A ground-state bootstrap for a spin-½ chain of period two with XIZ, ZZ, X and Z terms

Each cell n ∈ ℤ has two spins ½, with Pauli matrices (Xₙ, Yₙ, Zₙ) and (X′ₙ, Y′ₙ, Z′ₙ), and

H = Σₙ [−XₙZₙ₊₁ + 1.5 Z′ₙZₙ₊₁ − 0.25 Xₙ − 1.5 Zₙ].

Without a trial state, bound ⟨XₙZ′ₙ⟩ and the energy per cell, e, in every translation-invariant ground state.

Bounds are rounded outwards (lower ones down, upper ones up). Widths and percentages come from the printed bounds.

A ground state is stationary and no local operator A can lower its energy, so ⟨[H, A]⟩ = 0 and ⟨A†[H, A]⟩ ≥ 0. For example,

[H, Xₙ] = 2i(−1.5Yₙ + 1.5Z′ₙ₋₁Yₙ − Xₙ₋₁Yₙ),
[H, Zₙ] = 2i(0.25Yₙ + YₙZₙ₊₁),
[H, X′ₙ] = 2i(1.5Y′ₙZₙ₊₁),
[H, Z′ₙ] = 0.

A semidefinite program over locally translation-invariant density matrices on five spins (ordered 1, 1′, 2, …) gives only ⟨XₙZ′ₙ⟩ ≥ −1. Each line adds one equation, or the real part of one inequality, rescaled and with its strings translated to the origin. It was picked for its gain and brevity, from up to 12 violated ones tried at that step. Its value at the previous optimum and the program's new bound follow.
- A = X′₁ − iY′₁Z₂: ⟨X₁ − 12Z′₁Z₂ + 4X₁Z₂⟩ ≥ 12 (was 0.00), and now ⟨XₙZ′ₙ⟩ ≥ −0.626.
- A = Y₁Z′₁: ⟨6X₁Z′₁ − Z₁Z′₁ − 4Z₁Z′₁Z₂ − 6Z′₁X₂Z′₂ + 4X₁X₂Z′₂⟩ = 0 (was −5.84), and now ⟨XₙZ′ₙ⟩ ≥ −0.468.
- A = 2X′₁X₂ + 2iX′₁Y₂ − X′₁Z₂: ⟨15X₁ − 34Z₁ − 12Z′₁X₂ + 6Z′₁Z₂ − 8X₁X₂ − 52X₁Z₂ − 8Z₁Z₂⟩ ≤ −52 (was −41.60), and now ⟨XₙZ′ₙ⟩ ≥ −0.403.
- A = X′₁ − 2iY′₁ + X′₁Z₂: ⟨X₁ − 24Z₁ − 12Z′₁ − 36Z′₁Z₂ + 4X₁Z₂⟩ ≥ 24 (was 22.61), and now ⟨XₙZ′ₙ⟩ ≥ −0.391.

Starting afresh from ⟨XₙZ′ₙ⟩ ≤ 1:
- A = X′₁ − iY′₁Z₂: ⟨X₁ − 12Z′₁Z₂ + 4X₁Z₂⟩ ≥ 12 (was 0.00), and now ⟨XₙZ′ₙ⟩ ≤ 0.012.
- A = Z′₁Y₂Z′₂: ⟨6X₁Z′₁ − 6Z′₁X₂Z′₂ + Z′₁Z₂Z′₂ − 4X₁Z′₁X₂Z′₂ + 4Z′₁Z₂Z′₂Z₃⟩ = 0 (was 3.78), and now ⟨XₙZ′ₙ⟩ ≤ −0.133.
- A = X′₁X₂ − 2iY′₁X₂ + Y′₁Y₂: ⟨15X₁ − 36Z₁ + 12Z′₁ + 8X₁Z′₁ − 24Z′₁Z₂ − 28X₁Z₂ − 16X₁Z′₁Z₂⟩ ≤ −24 (was 18.34), and now ⟨XₙZ′ₙ⟩ ≤ −0.245.
- A = Y′₁ + 2iX′₁Z₂ + Y′₁Z₂: ⟨5X₁ − 24Z₁ − 12Z′₁ + 4Z′₁X₂ − 36Z′₁Z₂ + 20X₁Z₂ + 16Z′₁X₂Z₃⟩ ≥ 24 (was 21.43), and now ⟨XₙZ′ₙ⟩ ≤ −0.267.

Starting afresh from e ≤ 3.091:
- A = X₂ − Z′₁X₂ − iZ′₁Y₂: ⟨7X₁ − 30Z₁ − 24Z′₁ − 8X₁Z′₁ + 30Z′₁Z₂ − 16X₁Z₂ + 8X₁Z′₁Z₂⟩ ≤ −24 (was 91.29), and now e ≤ 0.125.
- A = X′₁ − X′₁X₂ − iY′₁Z₂: ⟨7X₁ + 6Z₁ + 6Z′₁X₂ − 11Z′₁Z₂ + 8X₁Z₂ + 4X₁Z′₁X₂ + 4Z′₁Z₂Z₃⟩ ≥ 12 (was −7.32), and now e ≤ −0.032.
- A = X′₁X₂ − 2iY′₁X₂ + 2Y′₁Y₂: ⟨14X₁ − 27Z₁ + 12Z′₁ + 8X₁Z′₁ − 12Z′₁Z₂ − 26X₁Z₂ − 8X₁Z′₁Z₂⟩ ≤ −24 (was 47.45), and now e ≤ −0.786.

The state may be averaged over complex conjugation and over the Pauli strings that commute with H, which settles many equations. With the remaining ones that fit the window (for single strings A within it), and the inequalities of all A on k adjacent spins, the bounds are as follows. Where a smaller program happened to certify slightly more, the tables keep its bound. Widths are those of e, relative to the estimate |e| ≈ 3.23408 from the trial state below.

spins | k | equations | ⟨XₙZ′ₙ⟩ | e | width / |e| | time
3 | 1 | 1 | −1 to 0.605 | −3.245 to 0.001 | 100% | 0.09 s
4 | 1 | 2 | −0.982 to 0.564 | −3.245 to 0.001 | 100% | 0.1 s
5 | 3 | 20 | −0.3442 to −0.3425 | −3.2342 to −3.2292 | 0.15% | 0.6 s
6 | 3 | 40 | −0.3442 to −0.3425 | −3.23411 to −3.2292 | 0.15% | 1 s
7 | 3 | 208 | −0.34417 to −0.34403 | −3.23411 to −3.23371 | 0.012% | 19 s

A matrix-product state of bond dimension 4 has ⟨XₙZ′ₙ⟩ = −0.3441 and proves e ≤ −3.23408. On six spins:

conditions | ⟨XₙZ′ₙ⟩
equations only | −0.715 to 0.715
equations, k = 1 | −0.637 to 0.528
equations, k = 2 | −0.3445 to −0.3410
equations, k = 3 | −0.3442 to −0.3425
e ≤ −3.23408 only | −0.357 to −0.332
equations, k = 3, e ≤ −3.23408 | −0.34420 to −0.34410

The interval from commutators, of width 0.0017, is 15 times narrower than the one from the trial energy, of width 0.025. On six spins positivity alone gives e ≥ −3.23442, and commutators raise that to −3.23411, closing about 91% of its gap to −3.23408. Without a trial state, the best bounds are −0.34417 ≤ ⟨XₙZ′ₙ⟩ ≤ −0.34403 and −3.23411 ≤ e ≤ −3.23371. They come from the first table's row for seven spins. The programs' certificates are not printed.